The curvature of the energy in N for hard-core bosons on a graph of six sites and 13 bonds

The bonds ⟨ij⟩ are 1–2, 1–3, 1–4, 1–5, 2–4, 2–5, 2–6, 3–4, 3–5, 3–6, 4–5, 4–6, 5–6. N bosons, at most one to a site, have H = Σ [V nᵢnⱼ − t(bᵢ†bⱼ + bⱼ†bᵢ)]. With E(N) the lowest eigenvalue, is G = E(N + 1) + E(N − 1) − 2E(N) positive?
  (a) N = 2; t = 3; V = −2
  (b) N = 2; t = 1; V = 6 on 4–5 and −1 elsewhere

Bounds are rounded outwards (lower ones down, upper ones up). Percentages come from the rounded numbers as printed.

(a) Take N = 1. No off-diagonal element is positive, so by Perron–Frobenius some ground state is nonnegative and has every symmetry. Up to the site permutations (1 2 6 3), (1 6) and (4 5), the amplitudes (with their weights) are ψ₁ on 100000 (4), ψ₂ on 000100 (2). The weight w counts the configurations that share an amplitude. H is symmetric for the squared norm Σ wψ², and ⟨H⟩ = Σ wψ(Hψ)/Σ wψ². On the amplitudes, H acts as
  (Hψ)₁ = −6ψ₁ − 6ψ₂
  (Hψ)₂ = −12ψ₁ − 3ψ₂
For any positive ψ, the lowest level is a weighted average of the entry-by-entry ratios Hψ/ψ, as the overlap of ψ with that nonnegative ground state shows. So the least ratio is a lower bound (Barta), while ⟨H⟩ is an upper bound. ψ = (16, 19) gives Hψ = (−210, −249), with ratios of about −13.125, −13.11. The least gives E(1) ≥ −105/8 = −13.125, and ⟨H⟩ = (−13440 − 9462)/(1024 + 722) = −3817/291 ≤ −13.1168.

Take N = 2. The amplitudes (with their weights) are ψ₁ on 110000 (4), ψ₂ on 100100 (8), ψ₃ on 100001 (2), ψ₄ on 000110 (1). Now
  (Hψ)₁ = −2ψ₁ − 12ψ₂ − 6ψ₃
  (Hψ)₂ = −6ψ₁ − 11ψ₂ − 3ψ₃ − 3ψ₄
  (Hψ)₃ = −12ψ₁ − 12ψ₂
  (Hψ)₄ = −24ψ₂ − 2ψ₄
ψ = (27, 31, 31, 36) gives Hψ = (−612, −704, −696, −816), with ratios of about −22.67, −22.71, −22.45, −22.67. The least gives E(2) ≥ −704/31 ≥ −22.7097, and ⟨H⟩ = (−66096 − 174592 − 43152 − 29376)/(2916 + 7688 + 1922 + 1296) ≤ −22.6606.

Take N = 3. The amplitudes (with their weights) are ψ₁ on 111000 (4), ψ₂ on 110100 (8), ψ₃ on 100110 (4), ψ₄ on 100101 (4). Now
  (Hψ)₁ = −10ψ₁ − 12ψ₂ − 6ψ₄
  (Hψ)₂ = −6ψ₁ − 9ψ₂ − 6ψ₃ − 6ψ₄
  (Hψ)₃ = −12ψ₂ − 12ψ₃ − 6ψ₄
  (Hψ)₄ = −6ψ₁ − 12ψ₂ − 6ψ₃ − 7ψ₄
ψ = (29, 29, 33, 33) gives Hψ = (−836, −831, −942, −951), with ratios of about −28.83, −28.66, −28.55, −28.82. The least gives E(3) ≥ −836/29 ≥ −28.8276, and ⟨H⟩ = (−96976 − 192792 − 124344 − 125532)/(3364 + 6728 + 4356 + 4356) ≤ −28.6983.

Hence G ≥ −28.8276 − 13.125 − 2·(−22.6606) = 3.3686 and G ≤ −28.6983 − 13.1168 − 2·(−22.7097) = 3.6043, a range of 6.7% of the uncertified numerical value 3.506. So G > 0, and at any chemical potential μ strictly between −9.5356 and −6.167, E − μN is lower at N = 2 than at 1 or 3.

(b) Take N = 1. Up to the site permutations (1 2 6 3), (1 6) and (4 5), the amplitudes (with their weights) are ψ₁ on 100000 (4), ψ₂ on 000100 (2). Now
  (Hψ)₁ = −2ψ₁ − 2ψ₂
  (Hψ)₂ = −4ψ₁ − ψ₂
ψ = (16, 19) gives Hψ = (−70, −83), with ratios of about −4.375, −4.37. The least gives E(1) ≥ −35/8 = −4.375, and ⟨H⟩ = (−4480 − 3154)/(1024 + 722) = −3817/873 ≤ −4.3722.

Take N = 2. The amplitudes (with their weights) are ψ₁ on 110000 (4), ψ₂ on 100100 (8), ψ₃ on 100001 (2), ψ₄ on 000110 (1). Now
  (Hψ)₁ = −ψ₁ − 4ψ₂ − 2ψ₃
  (Hψ)₂ = −2ψ₁ − 4ψ₂ − ψ₃ − ψ₄
  (Hψ)₃ = −4ψ₁ − 4ψ₂
  (Hψ)₄ = −8ψ₂ + 6ψ₄
ψ = (28, 30, 31, 18) gives Hψ = (−210, −225, −232, −132), with ratios of about −7.5, −7.5, −7.48, −7.33. The least gives E(2) ≥ −15/2 = −7.5, and ⟨H⟩ = (−23520 − 54000 − 14384 − 2376)/(3136 + 7200 + 1922 + 324) ≤ −7.4932.

Take N = 3. The amplitudes (with their weights) are ψ₁ on 111000 (4), ψ₂ on 110100 (8), ψ₃ on 100110 (4), ψ₄ on 100101 (4). Now
  (Hψ)₁ = −4ψ₁ − 4ψ₂ − 2ψ₄
  (Hψ)₂ = −2ψ₁ − 4ψ₂ − 2ψ₃ − 2ψ₄
  (Hψ)₃ = −4ψ₂ + 2ψ₃ − 2ψ₄
  (Hψ)₄ = −2ψ₁ − 4ψ₂ − 2ψ₃ − 3ψ₄
ψ = (37, 33, 18, 37) gives Hψ = (−354, −316, −170, −353), with ratios of about −9.57, −9.58, −9.44, −9.54. The least gives E(3) ≥ −316/33 ≥ −9.5758, and ⟨H⟩ = (−52392 − 83424 − 12240 − 52244)/(5476 + 8712 + 1296 + 5476) ≤ −9.5562.

Hence G ≥ −9.5758 − 4.375 − 2·(−7.4932) = 1.0356 and G ≤ −9.5562 − 4.3722 − 2·(−7.5) = 1.0716, a range of 3.4% of the numerical value 1.058. So G > 0, and at any chemical potential μ strictly between −3.1182 and −2.0826, E − μN is lower at N = 2 than at 1 or 3.